Stability against breakup of K⁺ K⁺ d̄ μ⁻

Four point charges move in continuous three-dimensional space, with H = Σ pᵢ²/2mᵢ + Σᵢ<ⱼ qᵢqⱼ/rᵢⱼ and ħ = 1. Particles 1 to 4 are d̄, K⁺, K⁺, μ⁻, with charges −1, +1, +1, −1 and masses 17.75, 4.672, 4.672, 1 in muon masses, so that energies are in muonic hartree. Only Coulomb forces act, and nothing decays. E is the bottom of the spectrum, at zero total momentum, with identical particles symmetric in space. Labels such as 12 name groups of particles. Is there a bound state, and by how much?

All bounds are rounded outwards (lower ones down, upper ones up), with T and the required −V rounded up. Percentages come from the printed numbers and, except the first trial function's, are rounded down.

By the HVZ theorem the continuum starts at the lowest breakup into two fragments. A trial energy proves binding only against lower bounds on those. A fragment with no attraction counts as 0, and a pair with attraction −g/r and ν = 1/mᵢ + 1/mⱼ has −g²/(2ν). Triples are bounded below by a verified local energy (Barta) or by their pairs. Upper bounds come from Gaussians or from their own breakups. Rounded outwards:
12 (d̄ K⁺), 13: g = 1, ν = 1/17.75 + 1/4.672, energy [−1.84926, −1.84925]
24 (K⁺ μ⁻), 34: g = 1, ν = 1/4.672 + 1, energy [−0.41185, −0.41184]
123 (d̄ K⁺ K⁺): [−1.94604, −1.93521], at least 4.6% below its pair 12
124 (d̄ K⁺ μ⁻), 134: [−1.85224, −1.84925], not shown to be below its pair 12
234 (K⁺ K⁺ μ⁻): [−0.44648, −0.44471], at least 7.9% below its pair 24

The breakups, up to symmetry, are:
fragments | their charges | energy
12 + 34 | 0, 0 | [−2.26111, −2.26109]
123 + 4 | +1, −1 | [−1.94604, −1.93521]
124 + 3 | −1, +1 | [−1.85224, −1.84925]
234 + 1 | +1, −1 | [−0.44648, −0.44471]
14 + 23 | −2, +2 | 0
The lowest is 12 + 34.

A first trial function is exp(−Σ aᵢⱼrᵢⱼ²), with a₁₂ = a₁₃ = 1.6, a₂₄ = a₃₄ = 0.091 and the rest zero. Its kinetic energy is (3/2)Σaν ≈ (3/2)(2 × 1.6 × 0.2704 + 2 × 0.091 × 1.214) ≈ 1.629. Each ⟨1/r⟩ is √(8/(πΩ)), where Ω is the pair's resistance in a network of conductances aᵢⱼ: Ω₁₂ = Ω₁₃ = 0.6082, Ω₁₄ = 5.807, Ω₂₃ = 1.183, Ω₂₄ = Ω₃₄ = 5.790. The potential energy is −2 × 2.046 + 0.6622 + 1.467 − 2 × 0.6632 ≈ −3.289. The total, about −1.660, is 27% short of −2.26111.

Sums of such Gaussians, symmetrized and with every aᵢⱼ locally optimized as a random search adds terms, under a growing cap on their widths, give in ball arithmetic the upper bounds U. Margins are relative, and rounded down.
Gaussians | U | margin below −2.26111 | seconds
1 | −1.977 | −12.6% | 0.04
3 | −2.234 | −1.20% | 0.2
8 | −2.320 | 2.60% | 0.5
20 | −2.34743 | 3.81% | 2.1
60 | −2.35366 | 4.09% | 5.9
200 | −2.35411 | 4.11% | 23

U first passes −2.26111 with eight Gaussians. The system is bound, by at least 0.0930. A separate splitting of H into triples gives E ≥ −2.6323, so the binding energy is at most 0.372.

In the last trial state (⟨1/r⟩ is rounded so as to raise the energy, and ⟨r⟩ is uncertified):
pairs | qᵢqⱼ | ⟨1/r⟩ | ⟨r⟩ | ⟨r⟩ of the pair alone
12, 13 | −1 | 2.5307 | 0.734 | 0.406
14 | +1 | 0.68725 | 1.98 | –
23 | +1 | 1.1658 | 1.16 | –
24, 34 | −1 | 0.74986 | 1.92 | 1.82
Its potential energy is thus V ≤ −4.7080, and its kinetic energy is found to be T ≤ 7.3416/m₁ + 3.7296/m₂ + 3.7296/m₃ + 0.34396/m₄. For other masses the same state, best dilated, gives E ≤ −V²/(4T). That proves binding if it's below each breakup whose fragments don't have opposite charges, since a 1/r tail binds any that do. For example:
change | T | E ≤ | those breakups ≥ | verdict
m₁ × 0.8 | 2.4576 | −2.2547 | −2.1696 (12 + 34) | bound
m₁ × 1.25 | 2.2715 | −2.4394 | −2.3416 (12 + 34) | bound
m₂ × 0.8 | 2.5538 | −2.1698 | −2.2438 (13 + 24) | undecided
m₂ × 1.25 | 2.1945 | −2.5250 | −2.6090 (12 + 34) | undecided
m₄ × 0.8 | 2.4402 | −2.2708 | −2.1908 (12 + 34) | bound
m₄ × 1.25 | 2.2854 | −2.4246 | −2.3424 (12 + 34) | bound
m₂ and m₃ × 0.8 | 2.7533 | −2.0126 | −1.9382 (12 + 34) | bound
m₂ and m₃ × 1.25 | 2.0349 | −2.7231 | −2.6241 (12 + 34) | bound
At the original masses it's enough that −V ≥ 4.6144 > √(4 × 2.3542 × 2.26111). The repulsions add up to at most 1.854 and can only raise thresholds, so they could all be 5.0% stronger.

Suppose that only one level of the trial state's symmetry lay below ρ = −2.26111, which isn't proved. With the state's variance of 0.120 and ρ − U ≥ 0.0930, Temple's inequality would give E ≥ −2.354111 − 0.120/0.0930 ≥ −3.65, no better than −2.6323. A further calculation, which weights the residual by the inverse kinetic energy (Lehmann and Goerisch), would give −2.354926. Without the hypothesis, this shows only that some level lies between that value and ρ.